Exactly solvable pieces for the spin-1/2 Heisenberg model on a partly bond-decorated maple-leaf lattice, J = (1, 1, 1)

Spins 1/2 sit on the infinite maple-leaf lattice with an extra site on each bond of one kind. Its 2D cell has nine sites (A1 to A6, B1 to B3), and B2(−1,0) is B2 shifted by (−1,0) cells. Each cell's 18 bonds form three symmetry classes:
class 1, J₁ = 1: A1–A2, A1–A5, A2–A5, A3–A4, A3–A6, A4–A6 (original bonds, making triangles)
class 2, J₂ = 1: A1–B3, A2–B2, A3–B1, A4–B2(−1,0), A5–B1, A6–B3(0,1) (making three-site paths)
class 3, J₃ = 1: A1–A3(0,−1), A1–A4(1,0), A2–A3, A2–A6(1,0), A4–A5, A5–A6(0,−1) (original bonds, making hexagons)
H = Σ J Sᵢ·Sⱼ counts each bond once, with ħ = 1. Bound the ground-state energy per site, e.

Decimal bounds are rounded outwards (lower ones down, upper ones up). Gaps and percentages come from the printed numbers.

Let cₖ be the mean of ⟨S·S⟩ over class k. The classes have 2/3, 2/3 and 2/3 bonds per site, so e = (2/3)c₁ + (2/3)c₂ + (2/3)c₃. An operator inequality on a small piece, averaged over its symmetry copies, constrains c₁, c₂ and c₃ in any state. Minimizing e under such constraints gives a lower bound. A piece's sites are numbered as listed, and a sum of spins shares its letter with its quantum number.

Single bonds allow −3/4 ≤ c₁, c₂, c₃ ≤ 1/4, so e ≥ −3/2, with the optimum c = (−3/4, −3/4, −3/4).

Stars.
(a) On the two-arm star {B1, A3, A5}, K = S₂+S₃ and T = S₁+K give S₁·K = (1/2)T(T+1) − (1/2)K(K+1) − 3/8, with minimum −1 at (K, T) = (1, 1/2) (next 0 at (0, 1/2), then 1/2 at (1, 3/2)). Its two bonds of class 2 give 2c₂ ≥ −1, which the last optimum's −3/2 violates.
(b) On the five-arm star {A1, A2, A5, B3, A3(0,−1), A4(1,0)}, K = S₂+…+S₆ and T = S₁+K give S₁·K = (1/2)T(T+1) − (1/2)K(K+1) − 3/8, with minimum −7/4 at (K, T) = (5/2, 2) (next −5/4 at (3/2, 1), then −3/4 at (1/2, 0)). Its bonds 1–2, 1–3 (class 1), 1–4 (class 2) and 1–5, 1–6 (class 3) give 2c₁ + c₂ + 2c₃ ≥ −7/4, which the last optimum's −15/4 violates.
By (a) and (b), e = (1/6)(2c₂) + (1/3)(2c₁ + c₂ + 2c₃) ≥ −1/6 − 7/12 = −3/4, now at c = (−1/4, −1/2, −3/8).

Simplices.
(c) On the triangle {A1, A2, A5}, T = S₁+S₂+S₃ gives S₁·S₂ + S₁·S₃ + S₂·S₃ = (1/2)T(T+1) − 9/8, with minimum −3/4 at T = 1/2 (next 3/4 at 3/2). Its three bonds of class 1 give 3c₁ ≥ −3/4, which the last optimum's −3/4 just meets.
They gain nothing, as c = (−1/4, −1/2, −3/8) still satisfies the one inequality kept for these pieces.

Complete multipartite pieces gain nothing, as c = (−1/4, −1/2, −3/8) still satisfies all 3 inequalities kept for these pieces, which aren't listed here.

Pieces with weighted inner bonds.
(d) On the 6-site piece {A1, B3, A3(0,−1), A4(1,0), A2, A5}, K = S₅+S₆, L = S₂+S₃+S₄+K and T = S₁+L give 2S₁·L + S₅·S₆ = T(T+1) − L(L+1) + (1/2)K(K+1) − 3/2, with minimum −13/4 at (K, L, T) = (0, 3/2, 1) and (1, 5/2, 2) (next −9/4 at (0, 1/2, 0) and (1, 3/2, 1)). Its bonds 1–5, 1–6, 5–6 (class 1), 1–2 (class 2) and 1–3, 1–4 (class 3), counted with their weights, give 5c₁ + 2c₂ + 4c₃ ≥ −13/4, which the last optimum's −15/4 violates.
The new optimum also rests on a piece of an earlier kind.
(e) On the three-arm star {A1, B3, A3(0,−1), A4(1,0)}, K = S₂+S₃+S₄ and T = S₁+K give S₁·K = (1/2)T(T+1) − (1/2)K(K+1) − 3/8, with minimum −5/4 at (K, T) = (3/2, 1) (next −3/4 at (1/2, 0), then 1/4 at (1/2, 1)). Its bonds 1–2 (class 2) and 1–3, 1–4 (class 3) give c₂ + 2c₃ ≥ −5/4, which the last optimum's −5/4 just meets.
By (a), (e) and (d), e = (1/6)(2c₂) + (1/15)(c₂ + 2c₃) + (2/15)(5c₁ + 2c₂ + 4c₃) ≥ −1/6 − 1/12 − 13/30 = −41/60, now at c = (−3/20, −1/2, −3/8).

Trial states give upper bounds.
Point the spins in a plane, with A1 at 0°, A2 at 120°, A3 at 290°, A4 at 50°, A5 at 240°, A6 at 170°, B1 at 85°, B2 at 325°, B3 at 205°, and turn them by 120° and 120° per cell along the two axes. Then c₁ = (1/4)cos 120°, c₂ = (1/4)cos 155° and c₃ = (1/4)cos 170°, so e ≤ −0.3985.
Put A3, A5 and B3 down and A1, A2, A4, A6, B1 and B2 up, reversing with each step along the first axis. Then 4 of 6, 5 of 6 and 6 of 6 bonds are antiparallel, so c = (−1/12, −1/6, −1/4) and e ≤ −1/3 < −0.3333.
On each antiparallel bond, with i up and j down, now apply exp(−2iθ SˣᵢSʸⱼ), and write s = sin θ, u = cos θ. These gates commute, and a partner of spin S shortens a site's mean spin by u^(2S). Summing 2S over a site's partners gives m = 4 (A1, A4, A6), 3 (A2), 5 (A3, A5), 2 (B1, B3) and 1 (B2). With g = uᵐ⁻¹, a gated bond's ⟨S·S⟩ is multiplied by gᵢgⱼ + s(gᵢ + gⱼ), and any other's by u^(2S) for each partner that its ends don't share:
  c₁ = (1/24)u⁵ − (1/8)u⁷ − (1/24)su² − (1/8)su³ − (1/6)su⁴
  c₂ = −(1/24)u³ − (1/24)u⁴ − (1/12)u⁵ − (1/24)s − (1/6)su − (1/8)su³ − (1/12)su⁴
  c₃ = −(1/24)u⁵ − (1/12)u⁶ − (1/8)u⁷ − (1/12)su² − (1/4)su³ − (1/6)su⁴
At s = 0.31, c ≈ (−0.1426, −0.2510, −0.3138) and e ≤ −0.4716.
Or isolate the two-arm star {B3, A1, A6(0,−1)}, the bond {A2, B2} and the square {A3, A5, A4, B1}, repeated in every cell. Rotation-averaged ground states make all other bonds vanish. On {B3, A1, A6(0,−1)}, the levels are those of (a). On {A3, A5, A4, B1}, K = S₁+S₂, L = S₃+S₄ and T = K+L give K·L = (1/2)T(T+1) − (1/2)L(L+1) − (1/2)K(K+1), with minimum −2 at (K, L, T) = (1, 1, 0). So e ≤ (−1 − 3/4 − 2)/9 = −5/12 < −0.4166.

Each row keeps the pieces above it, except in the last column. Gaps run from the exact fractions above to the −0.4716 of the gated state, relative to its magnitude.
pieces added | inequalities kept for these pieces (the strongest for each left side) | e ≥ | gap | e ≥ from these and single bonds
single bonds | 6 | −1.5000 | 218% | −1.5000
stars | 14 | −0.7500 | 59% | −0.7500
simplices | 1 | −0.7500 | 59% | −1.1667
complete multipartite pieces | 3 | −0.7500 | 59% | −0.8334
pieces with weighted inner bonds | 11 | −0.6834 | 45% | −0.8334
The last column also rests on:
  2c₁ + 2c₂ + 2c₃ ≥ −5/2, from equal weights on the complete bipartite graph of 2 + 3 sites {A1, A6(0,−1), A5, B3, A3(0,−1)}
  for simplices, e = (2/3)c₂ + (2/3)c₃ + (2/9)(3c₁) ≥ −1/2 − 1/2 − 1/6 = −7/6
  for complete multipartite pieces, e = (1/3)(2c₁ + 2c₂ + 2c₃) ≥ −5/6
  for pieces with weighted inner bonds, e = (2/5)c₂ + (2/15)c₃ + (2/15)(5c₁ + 2c₂ + 4c₃) ≥ −3/10 − 1/10 − 13/30 = −5/6
Of the inequalities kept in all rows together, 23 aren't printed above, as no bound in the table needs them.

So −0.6834 ≤ e ≤ −0.4716. The gated state leaves slack 0.4980 in (a), 0.3714 in (e) and 0.7798 in (d). Multiplied by 1/6, 1/15 and 2/15, that is 39%, 12% and 49% of the gap of 0.2118. With e ≤ −0.4716, single bonds and the lettered inequalities force −0.250 ≤ c₁ ≤ 0.168; −0.500 ≤ c₂ ≤ 0.136; −0.693 ≤ c₃ ≤ 0.043.

Varying J₃ alone needs no new inequality. The bound is then a broken line:
J₃ | optimal c | e ≥
0 to 4/5 | (−1/4, −1/2, −1/4) | −1/2 − (1/6)J₃
4/5 to 2 | (−3/20, −1/2, −3/8) | −13/30 − (1/4)J₃